The mixture A₄B₄C in a one-dimensional trap, with contact forces

Four bosons A of mass 3, four bosons B of mass 2 and one particle C of mass 4 move in ℝ, each with p²/2m + ½mx² (ħ = ω = 1). A pair at distance r has V = −0.25δ(r) for AA, V = 0.5δ(r) for AB, V = −0.5δ(r) for AC, V = 0.25δ(r) for BB and V = −δ(r) for BC. E is the ground-state energy.

Bounds, including those on the pairs' levels, are rounded outwards (lower ones down, upper ones up). The gap and percentages come from the printed numbers.

The total mass is 12 + 8 + 4 = 24. Post's identity makes H − 1/2 a sum of pair terms ½wp² + ½kr² + V, with k = mm′/24 and w = (m + m′)²/(24mm′). For gδ(r) the lowest level is η√(wk), where 2Γ(¾ − η/2)/Γ(¼ − η/2) = −γ and γ = g/(w³k)^¼.
pair | number | k | w | √(wk) | γ | η | level ≥
AA | 6 | 3/8 | 1/6 | 0.2500 | −1.22474 | −0.6270 | −0.1568
AB | 16 | 1/4 | 25/144 | 0.2083 | 2.629 | 1.1562 | 0.2408
AC | 4 | 1/2 | 49/288 | 0.2917 | −2.24453 | −2.4720 | −0.7211
BB | 6 | 1/6 | 1/6 | 0.1667 | 1.500 | 1.0039 | 0.1673
BC | 4 | 1/3 | 3/16 | 0.2500 | −4.6188 | −10.6550 | −2.6638
So E ≥ 0.5 − 6 × 0.1568 + 16 × 0.2408 − 4 × 0.7211 + 6 × 0.1673 − 4 × 2.6638 = −9.1238.

The internal kinetic energy of A₄ and B₄ can be reshared, since any normalized mix of pᵢ − P/N, pⱼ − P′/N′ and two species' relative momentum is conjugate to r, with P and P′ their total momenta. A share s from N bosons of total mass M gives like pairs w = 4s/M, and n unlike pairs √w = Σ√(s(N − 1)²/Mn) + √((M + M′)²/24MM′n). A gives 0.496 (was 1/2) to AA, 0.103 (was 1/3) to AB and 0.401 (was 1/6) to AC; B gives 0.102 (was 1/2) to AB, 0.065 (was 1/3) to BB and 0.833 (was 1/6) to BC (80 ms to optimize).
pair | w, rounded down | √(wk) | γ | η | level ≥
AA | 0.496 × 1/3 ≥ 0.16533 | 0.2490 | −1.2322 | −0.6371 | −0.1587
AB | [√(0.103 × 3/64) + √(0.102 × 9/128) + √(25/2304)]² ≥ 0.066738 | 0.12917 | 5.385 | 1.30902 | 0.1690
AC | [√(0.401 × 3/16) + √(1/18)]² ≥ 0.26000 | 0.3606 | −1.633 | −1.2525 | −0.4517
BB | 0.065 × 1/2 ≥ 0.032500 | 0.07360 | 5.112 | 1.3000 | 0.0956
BC | [√(0.833 × 9/32) + √(3/64)]² ≥ 0.49074 | 0.40445 | −2.244614 | −2.47221 | −0.9999
Now E ≥ 0.5 − 6 × 0.1587 + 16 × 0.1690 − 4 × 0.4517 + 6 × 0.0956 − 4 × 0.9999 = −2.9810.

From above take exp(−½Σar²), with a = 0.93 for AA, 0.033 for AB, 1.5 for AC, 0.13 for BB and 0.69 for BC. A pair has ⟨r²⟩ = (1/2)R and ⟨δ⟩ = 1/√(πR), where R is its resistance in a network of conductances a. Modes within A have stiffness 4 × 0.93 + 4 × 0.033 + 1 × 1.5 = 5.352 and within B have stiffness 4 × 0.033 + 4 × 0.13 + 1 × 0.69 = 1.342. Energies are rounded up.
pair | R | (1/4)a(1/m + 1/m′) | (1/4)kR | ⟨V⟩ | all such pairs
AA | 2/5.352 ≈ 0.3737 | 0.1550 | 0.0351 | −0.2307 | −0.2436
AB | (3/4)/5.352 + (3/4)/1.342 + 1/2.4184 ≈ 1.1125 | 0.0069 | 0.0696 | 0.2675 | 5.5040
AC | (3/4)/5.352 + 1/6.443 ≈ 0.29534 | 0.2188 | 0.0370 | −0.5190 | −1.0528
BB | 2/1.342 ≈ 1.490 | 0.0325 | 0.0621 | 0.1156 | 1.2612
BC | (3/4)/1.342 + 1/3.245 ≈ 0.8670 | 0.1294 | 0.0723 | −0.6059 | −1.6168
With the centre of mass, E ≤ 4.3520.

So −2.9810 ≤ E ≤ 4.3520. The gap 7.3330 is 67% of the trial state's Σ|⟨V⟩| = 10.9, and resharing closed 46% of Post's. Gaussians of the unrounded widths overshoot the reshared levels by totals of 0.4422 for AA, 2.9296 for AB, 0.7592 for AC, 0.5253 for BB and 2.4312 for BC, leaving 0.2455 for the trial state's extra kinetic energy and rounding. Attraction wins, as E is below the free 4.5.

Changing only AB gives:
V for AB | A's share to AB | Post | reshared | upper
−0.5δ(r) | 0.513 | −24.382 | −19.374 | −9.982
0.25δ(r) | 0.073 | −9.755 | −3.258 | 2.001
δ(r) | 0.13 | −8.628 | −2.779 | 8.041